Metropolis dynamics of a binary source with two bits of memory

A doubly infinite stationary sequence of bits continues with a 1 after 00, 01, 10 and 11 with probabilities 1/2, 1/2, 1/4 and 1/3. Each site flips at the rate min(1, new probability/old probability). Bound the generator's gap Δ in equilibrium.

All bounds are rounded outwards (lower ones down, upper ones up), and the certificate's g − Σa is rounded down. The percentage width comes from the printed bounds, as does the percentage after “at least”, which is rounded down.

Minus the generator is H = Σhᵢ, where hᵢ flips site i (the dot), and is a projector times the sum g of its two rates:
context | 0 → 1 | 1 → 0 | g
00·00 | 1 | 2/3 | 5/3
00·01 10·00 | 1/2 | 1 | 3/2
00·10 01·00 | 1 | 3/4 | 7/4
00·11 11·00 | 2/3 | 1 | 5/3
01·01 10·10 11·11 | 4/9 | 1 | 13/9
01·10 | 1 | 9/16 | 25/16
01·11 11·10 | 8/9 | 1 | 17/9
10·01 | 1/6 | 1 | 7/6
10·11 11·01 | 2/9 | 1 | 11/9

Path coupling gives Δ ≥ κ if a one-site difference between two copies always heals faster, by κ, than it spreads. It spreads to a neighbour at the difference of that neighbour's two flip rates. The worst contexts, one for each net rate:
context | healing rate | spreading rates at offsets −2,−1,1,2 | net
0011·0110 | 11/9 | 1/4, 3/16, 2/9, 1/4 | 5/16
0010·1101 | 11/9 | 1/3, 4/9, 3/16, 0 | 37/144
0001·0100 | 13/9 | 1/3, 1/12, 4/9, 1/3 | 1/4
0010·1011 | 13/9 | 1/3, 4/9, 0, 4/9 | 2/9
0010·1100 | 11/9 | 1/3, 4/9, 3/16, 1/4 | 1/144
So Δ ≥ 1/144. Taking each rate at its worst over all contexts, as Dobrushin does, leaves 7/6 − 5/9 − 4/9 − 4/9 − 5/9, which fails.

On 2 free sites (in parentheses) between fixed ones, the slowest blocks of H are
01(00,01,10,11)01 (and 1 more with this spectrum): [[168,−24,−144,0], [−144,288,0,−144], [−108,0,140,−32], [0,−81,−144,225]]/144, characteristic polynomial x(3456x³ − 19704x² + 35174x − 19781), eigenvalues 0, 1.19, 1.73, 2.78
01(00,01,10,11)11 (and 1 more with this spectrum): [[6,−2,−4,0], [−9,17,0,−8], [−9,0,13,−4], [0,−9,−9,18]]/9, characteristic polynomial x(3x − 5)(81x² − 351x + 302), eigenvalues 0, (39 − √313)/18, 5/3, (39 + √313)/18
10(00,01,10,11)11 (and 1 more with this spectrum): [[15,−12,−3,0], [−18,22,0,−4], [−18,0,34,−16], [0,−18,−18,36]]/18, characteristic polynomial x(486x³ − 2889x² + 5271x − 2996), eigenvalues 0, 1.18, 1.71, 3.05
11(00,01,10,11)11: [[4,−2,−2,0], [−9,13,0,−4], [−9,0,13,−4], [0,−9,−9,18]]/9, eigenvalues 0, 10/9, 13/9, 25/9

On 3 free sites, the slowest blocks of H are
01(000,001,010,011,100,101,110,111)01 (and 1 more with this spectrum): [[288,−72,−72,0,−144,0,0,0], [−144,272,0,−64,0,−64,0,0], [−144,0,352,−64,0,0,−144,0], [0,−144,−144,416,0,0,0,−128], [−108,0,0,0,228,−24,−96,0], [0,−144,0,0,−144,416,0,−128], [0,0,−81,0,−144,0,257,−32], [0,0,0,−144,0,−144,−144,432]]/144, eigenvalues 0, 1.17, 1.53, 1.89, 2.63, …
01(000,001,010,011,100,101,110,111)11 (and 1 more with this spectrum): [[264,−96,−24,0,−144,0,0,0], [−144,240,0,−32,0,−64,0,0], [−144,0,416,−128,0,0,−144,0], [0,−144,−144,416,0,0,0,−128], [−108,0,0,0,172,−32,−32,0], [0,−144,0,0,−144,352,0,−64], [0,0,−81,0,−144,0,289,−64], [0,0,0,−144,0,−144,−144,432]]/144, eigenvalues 0, 1.18, 1.24, 1.96, 2.55, …

A short certificate, checked exactly, is M = 0.5{h₁,h₂} + 0.5{h₂,h₃} + {h₁,h₃} + ΣᵢΣ_P aᵢ(P) g(P) Pᵢ ≥ 0, where h = Σg(P) P, with one projector P for each context:
context | g | a₁, a₂, a₃ | g − Σa
00·00 | 5/3 | 0.45, −0.05, 0.46 | 0.806
00·01 | 3/2 | 0.35, −0.03, 0.38 | 0.8
00·10 | 7/4 | 0.3, 0.1, 0.55 | 0.8
00·11 | 5/3 | 0.34, 0, 0.52 | 0.806
01·00 | 7/4 | 0.55, 0.1, 0.3 | 0.8
01·01 | 13/9 | 0.15, 0.38, 0.11 | 0.804
01·10 | 25/16 | 0.5, −0.25, 0.51 | 0.8025
01·11 | 17/9 | 0.75, −0.07, 0.4 | 0.808
10·00 | 3/2 | 0.4, 0, 0.3 | 0.8
10·01 | 7/6 | 0.15, 0.05, 0.16 | 0.806
10·10 | 13/9 | 0.12, 0.4, 0.12 | 0.804
10·11 | 11/9 | 0.25, 0, 0.17 | 0.802
11·00 | 5/3 | 0.5, 0, 0.36 | 0.806
11·01 | 11/9 | 0.17, 0, 0.25 | 0.802
11·10 | 17/9 | 0.41, −0.1, 0.77 | 0.808
11·11 | 13/9 | 0.29, 0.05, 0.3 | 0.804
The anticommutators have total weight 1 at each distance up to 2, as in H², and farther terms commute and have products ≥ 0. So the translates of M add up to at most H² − 0.8H, and Δ ≥ 0.8.

The transfer matrix on 00, 01, 10, 11 is [[6,6,0,0], [0,0,6,6], [9,3,0,0], [0,0,8,4]]/12. From (x − 1)(24x³ + 4x² + 5x + 1) = 0 its top eigenvalue is 1, with left vector (6, 4, 4, 3) and right (1, 1, 1, 1). So P(000) = 3/17, P(001) = 3/17, P(010) = 2/17, P(011) = 2/17, P(100) = 3/17, P(101) = 1/17, P(110) = 2/17, P(111) = 1/17.

Upper bounds. A test function Σₓe^(ikx)uₓ gives Δ ≤ f/S, its Dirichlet form over its variance, per site. Below, [w] is 1 where the string w occurs and 0 elsewhere. For u = [0] at k = π/2, f sums probability × rate × |change|² over one direction of each move that contributes: 00(1→0)00 9/136 × 2/3 × 1; 00(1→0)01 3/136 × 1 × 1; 00(1→0)10 1/17 × 3/4 × 1; 00(1→0)11 1/34 × 1 × 1; 10(1→0) 1/17 × 1 × 1; 01(1→0)00 1/17 × 3/4 × 1; 01(1→0)01 1/51 × 1 × 1; 01(1→0)10 4/153 × 9/16 × 1; 01(1→0)11 2/153 × 1 × 1; 11(1→0) 1/17 × 1 × 1. S is the Fourier sum of the covariances at all distances. The best few distinct bounds from each length of string, with k the best multiple of π/2 or π/3 for each u:
u | mean | covariance at distance 0, 1, … | k | S | f | Δ ≤
[0] | 10/17 | 70/289, 2/289, −15/289 | π/2 | 1176/3145 | 427/1224 | 0.933
[00] | 6/17 | 66/289, 15/289, −21/578 | π/2 | 1008/3145 | 27/68 | 555/448
[01] | 4/17 | 52/289, −16/289, −15/578 | π/2 | 156/629 | 427/1224 | 1.41
[001] | 3/17 | 42/289, −9/289, −9/289 | π/2 | 285/1258 | 47/136 | 1.53
[010] | 2/17 | 30/289, −4/289, 1/1156 | 2π/3 | 970/7157 | 19/72 | 1.95
[1001] | 3/34 | 93/1156, −9/1156, −9/1156, 81/9248 | π/2 | 525/5032 | 27/136 | 333/175
Optimizing u on 3, 4, 5, 7, 9 sites (4, 8, 16, 64, 256 parameters, 0.8 s) gives Δ ≤ 0.9255, 0.9250, 0.9227, 0.9226, 0.9226 at k = 23π/48.

Lower bounds. Let εₘ be the least nonzero level of m consecutive terms with the worst fixed boundary. Terms more than 2 apart commute, so their products are ≥ 0, and ‖h‖ ≤ 17/9. Squaring the block and adding its translates, as Knabe did, then gives Δ ≥ (mεₘ − 2² × 17/9)/(m − 2). Gosset and Mozgunov's weights j(m + 1 − j) on the terms give (225/196)(ε₈ − 136/135) at m = 8. More flexibly, a semidefinite program makes Σᵢⱼhᵢhⱼ/(m − |i − j|) − γΣhᵢ/m + Y⊗1 − 1⊗Y ≥ 0 on the block, where Y acts on the excited states of m − 1 terms, within each class of strings that they connect. Over all translates Y cancels and only distant products are missing, so H² ≥ γH and Δ ≥ γ.
m | largest matrix | εₘ ≥ | that boundary | Knabe | Gosset–Mozgunov | unknowns in Y | γ | seconds
3 | 8 | 1.165 | 01…01 | none | none | 96 | 0.889 | 0.08
4 | 16 | 1.123 | 01…10 | none | none | 448 | 0.895 | 0.2
5 | 32 | 1.083 | 01…10 | none | none | 1920 | 0.9203 | 3
6 | 64 | 1.045 | 11…11 | none | none | – | not run | 0.06
7 | 128 | 1.032 | 01…10 | none | none | – | not run | 0.2
8 | 256 | 1.011 | 01…10 | 0.0887 | 0.00412 | – | not run | 0.8

What mattered at m = 5. Each version of that inequality is limited by a worst block state (uncertified), whose products at distance 0, 1, … add up to about the best γ, in units of its energy. With Y = 0 it has 23, <1, 53, <1, 23% (100% in all before rounding) of its energy on successive terms, whereas Y forces equal shares.
version | % of its energy in the leading contexts | products by distance | γ
Y = 0 | 00·10: 16, 01·00: 16, 00·00: 9, 01·10: 8, the rest: 51 | 1.608, −0.014, −0.852, 0.001, 0.003 | 0.744
no products beyond distance 2 | 00·00: 15, 00·10: 11, 01·00: 11, 00·11: 8, the rest: 55 | 1.587, −0.021, −0.670 | 0.896
full | 00·00: 15, 00·10: 12, 01·00: 12, 00·11: 8, the rest: 53 | 1.602, −0.023, −0.664, 0.001, 0.004 | 0.9203

So 0.9203 ≤ Δ ≤ 0.9226, a width of 0.25% of the upper bound. The level ε₈ exceeds Δ by at least 9.5%.